The ground-state spin of Cr₄V₄ as a cubane with a dangling site on each vertex

Sites 1, 2, 3, 4 are Cr³⁺ (s = 3/2); sites 5, 6, 7, 8 are V⁴⁺ (s = 1/2). H = Σ J Sᵢ·Sⱼ over 10 bonds (model values, cm⁻¹):
J = 30 on 1–5, 2–6, 3–7, 4–8
J = 20 on 1–2, 1–3, 1–4, 2–3, 2–4, 3–4
Without diagonalizing, which total spin from 0 to 8 has the least energy E(S)? M is the total Sᶻ.

Bounds are rounded outwards (lower ones down, upper ones up). Differences and the percentage come from the printed bounds.

Lieb–Mattis fails on the loop 1–2–3–1, with its 3 antiferromagnetic bonds. A best collinear state turns 3, 4, 5, 6 down and frustrates 1–2, 3–4, for an energy −360 + 2×90 = −180 and |M| = 0.

S(A) sums the spins on the sites A, and a ⊗ b → c gives the sizes of two spins and of their sum. In a coupled state Sᵢ acts as gᵢS(A) (projection theorem), with g = 1 at first. Joining A to B adds the energy K times the product S(A)·S(B), where K = Σ J gᵢgⱼ over the bonds between them:
  S₂ with S₆, 3/2 ⊗ 1/2 → 1: product (2 − 3.75 − 0.75)/2 = −1.25, K = 30, energy −37.5; g scales by (3.75 − 1.25)/2 = 5/4 and −1/4.
  S₃ with S₇, 3/2 ⊗ 1/2 → 1: product (2 − 3.75 − 0.75)/2 = −1.25, K = 30, energy −37.5; g scales by (3.75 − 1.25)/2 = 5/4 and −1/4.
  S(3,7) with S₅, 1 ⊗ 1/2 → 3/2: product (3.75 − 2 − 0.75)/2 = 0.5, K = 0, energy 0; g scales by (2 + 0.5)/3.75 = 2/3 and 1/3.
  S(2,6) with S₈, 1 ⊗ 1/2 → 3/2: product (3.75 − 2 − 0.75)/2 = 0.5, K = 0, energy 0; g scales by (2 + 0.5)/3.75 = 2/3 and 1/3.
  S₁ with S(3,5,7), 3/2 ⊗ 3/2 → 0: product (0 − 3.75 − 3.75)/2 = −3.75, K = 20×(5/6) + 30×(1/3) = 80/3, energy −100.
  S(2,6,8) with S₄, 3/2 ⊗ 3/2 → 0: product (0 − 3.75 − 3.75)/2 = −3.75, K = 20×(5/6) + 30×(1/3) = 80/3, energy −100.
So min E ≤ −2×37.5 − 2×100 = −275, with S = 0. A matrix-product state certifies E(0) ≤ −277.91. Any sector with a lower bound above that is out.

Split H − 40M into solvable pieces, whose minima add up to a lower bound. M′ is a piece's own M:
  30 S₁·S₅ is least at 3/2 ⊗ 1/2 → 1: 30×(−1.25) = −37.5; likewise S₂·S₆, S₃·S₇ and S₄·S₈
  10 S(1,2,3,4)² − 40M′ is least at spin 1: 10×2 − 40×1 = −20
The pieces' fields total 40 on 1, 2, 3, 4; 0 on 5, 6, 7, 8. The field missing on single spins costs at most 4×40×(1/2) = 80. Subtract the squares' s(s+1) terms, 150. The sum is −4×37.5 − 20 − 80 − 150 = −400, so at M = S, E(S) ≥ −400 + 40S. That reaches −277.91 at S ≈ 3.05, and excludes S ≥ 4.

A moment bound minimizes ⟨H⟩ requiring only ⟨O†O⟩ ≥ 0 for spin polynomials O of a given degree (at degree 3, scalars and vectors on connected sites), and that S² acts as S(S+1) in the moments used. Optimality adds two facts about a sector's lowest state: ⟨[H, Sᵢ·Sⱼ×Sₖ]⟩ = 0, and ⟨[O, [H, O]]⟩ ≥ 0 for O = Σ c Sᵢ·Sⱼ. Certified bounds on E(S) (costs are for S = 0), with a dash where one wasn't run:
S | multiplets | degree 1 (4 moments, <0.1 s) ≥ | degree 2 (27, <0.1 s) ≥ | + optimality (27, <0.1 s) ≥ | + degree 3 (69, 0.1 s) ≥ | trial ≤
0 | 46 | −351.25 | −278.22 | −278.22 | −277.94 | −277.91
1 | 120 | −337.81 | −261.12 | −261.10 | −260.80 | −259.32
2 | 152 | −310.39 | −226.76 | – | – | –
3 | 140 | −268.07 | −174.83 | – | – | –
The spins not listed are already excluded.

Degree 1 removes S = 3; degree 2 removes S = 1 and 2. E(0) is enclosed to 0.03 cm⁻¹ (0.011% of 277.91). So the ground state has S = 0, as the collinear state suggests. The lowest level of another spin lies between −260.8 + 277.91 = 17.11 and −259.32 + 277.94 = 18.62 cm⁻¹ higher.

Uncertified, symmetrized ⟨Sᵢ·Sⱼ⟩ at S = 0 in the last relaxation (trial state in brackets), for one bond of each symmetry class: −1.09 (−1.09) on 1–2, −1.23 (−1.23) on 1–5.